Local energies of the spin-½ Heisenberg two-sublattice chain with a staggered field along z

Each cell n ∈ ℤ has spins aₙ and bₙ of length ½ (ħ = 1), and

H = Σₙ [aₙ·bₙ + bₙ·aₙ₊₁ + 0.1 aᶻₙ − 0.1 bᶻₙ].

Bound the ground-state energy per cell, e, by Barta's inequality with Jastrow functions.

Bounds are rounded outwards (lower ones down, upper ones and ⟨H⟩ up), but a fraction's decimal after ≈ is rounded to the nearest. Gaps come from the printed bounds.

Turning every aₙ by π about z leaves no positive off-diagonal element. The ground state is then nonnegative, so for any ψ > 0, e is an average of the local energy Hψ/ψ per cell over configurations, and at least its minimum. A pattern lists the sites in the order a₁, b₁, a₂, … and repeats.

For ψ = 1 the local energy is 0.5 on ↑↑, −1.4 on ↑↓, −1.6 on ↓↑, −0.45 on ↑↑↑↓ and −0.9 on ↑↑↓↑↓↑, and a search of all patterns finds nothing lower than −1.6.

For ψ = Πₙ u^(bᶻₙ) v^(2 (aᶻₙbᶻₙ + bᶻₙaᶻₙ₊₁)), lowering aᶻₙ and raising bᶻₙ multiplies ψ by u v^(−2bᶻₙ₋₁ + 2aᶻₙ₊₁); lowering bᶻₙ and raising aᶻₙ₊₁, by u⁻¹ v^(−2aᶻₙ + 2bᶻₙ₊₁) (with the values before the move).

pattern | local energy | at u = 6/5, v = 5/7
↑↑ | 0.5 | 0.5000
↑↓ | −0.4 − uv² | −1.0122
↓↑ | −0.6 − u⁻¹v² | −1.0252
↑↑↑↓ | 0.05 − 0.5u | −0.5500
↑↑↓↓ | −0.25(u⁻¹v⁻² + uv⁻²) | −0.9963

Each piece of the local energy depends on at most four consecutive spins, so a configuration is a path through overlapping words, and the lowest is a cycle. The table shows a few, including the lowest from a search of them all, the pattern ↓↑, so e ≥ −1507/1470 ≈ −1.0252.

For ψ = Πₙ u^(bᶻₙ) v^(2 (aᶻₙbᶻₙ + bᶻₙaᶻₙ₊₁)) w^(2 (aᶻₙaᶻₙ₊₁ + bᶻₙbᶻₙ₊₁)) t^(2 (aᶻₙbᶻₙ₊₁ + bᶻₙaᶻₙ₊₂)), lowering aᶻₙ and raising bᶻₙ multiplies ψ by u v^(−2bᶻₙ₋₁ + 2aᶻₙ₊₁) w^(−2aᶻₙ₋₁ + 2bᶻₙ₋₁ − 2aᶻₙ₊₁ + 2bᶻₙ₊₁) t^(−2bᶻₙ₋₂ + 2aᶻₙ₋₁ − 2bᶻₙ₊₁ + 2aᶻₙ₊₂); lowering bᶻₙ and raising aᶻₙ₊₁, by u⁻¹ v^(−2aᶻₙ + 2bᶻₙ₊₁) w^(−2bᶻₙ₋₁ + 2aᶻₙ − 2bᶻₙ₊₁ + 2aᶻₙ₊₂) t^(−2aᶻₙ₋₁ + 2bᶻₙ₋₁ − 2aᶻₙ₊₂ + 2bᶻₙ₊₂).

pattern | local energy | at u = 21/17, v = 5/9, w = 20/23, t = 24/25
↑↑ | 0.5 | 0.5000
↑↓ | −0.4 − uv²w⁻⁴t⁴ | −0.9664
↓↑ | −0.6 − u⁻¹v²w⁻⁴t⁴ | −0.9712
↑↑↑↓ | 0.05 − 0.5ut² | −0.5192
↑↑↓↓ | −0.25(u⁻¹v⁻²w⁴ + uv⁻²w⁴) | −0.9470
↑↑↑↓↓↓ | 0.2 − (1/3)uv⁻²t⁴ | −0.9331
↑↑↓↑↓↓ | −0.2 − (1/3)u⁻¹ − (1/6)(u⁻¹v²t⁻⁴ + uv⁻²w⁴t⁻⁴) | −0.9679

With words of eight spins, the search finds no cycle below the pattern ↓↑, so e ≥ −0.9712.

A matrix-product state of bond dimension 32 gives e ≤ −0.9309. Each row below optimizes one factor for every product of z components of its type, but for the conserved total, whose factor affects only ⟨H⟩ and is tuned for that. Distances count places in the order above. The factors printed above were simplified, so a row of the same type can do better. A gap is the distance to −0.9309 as a fraction of |e| ≈ 0.9309.

products | factors | e ≥ | gap | some lowest patterns | ⟨H⟩ in ψ | time without ⟨H⟩
one site | 1 | −1.505 | 62% | ↑↓, ↓↑ | −0.504 | 0.01 s
pairs, distance ≤ 1 | 3 | −1.014 | 8.9% | ↑↓, ↓↑, ↑↑↓↓ | −0.771 | 0.01 s
pairs, distance ≤ 2 | 5 | −1.014 | 8.9% | ↑↓, ↓↑, ↑↑↓↓ | −0.626 | 0.01 s
pairs, distance ≤ 3 | 7 | −0.969 | 4.1% | ↑↓, ↓↑, ↑↑↓↓ | −0.843 | 0.02 s
pairs, distance ≤ 4 | 9 | −0.969 | 4.1% | ↑↓, ↓↑, ↑↑↓↓ | −0.830 | 0.03 s
pairs, distance ≤ 5 | 11 | −0.958 | 2.9% | ↑↓, ↓↑, ↑↑↓↑↓↓ | −0.871 | 0.1 s
pairs, distance ≤ 6 | 13 | −0.958 | 2.9% | ↑↓, ↓↑, ↑↑↓↑↓↓ | not computed | 0.6 s
degree ≤ 4, distance ≤ 2 | 7 | −1.014 | 8.9% | ↑↓, ↓↑, ↑↑↓↓ | −0.642 | 0.04 s
degree ≤ 4, distance ≤ 3 | 15 | −0.955 | 2.6% | ↑↓, ↓↑, ↑↑↑↓↓↓ | −0.713 | 0.05 s

So local energies and that state give −0.955 ≤ e ≤ −0.9309. The lower bound comes from the optimized factors of the row “degree ≤ 4, distance ≤ 3”, by a separate certificate that is not printed. For comparison, locally translation-invariant density matrices on eight spins give e ≥ −0.9392 (0.3 s), a gap of 0.0083, which is 2.9 times narrower than the 0.0241 of local energies. Altogether, with those density matrices, −0.9392 ≤ e ≤ −0.9309.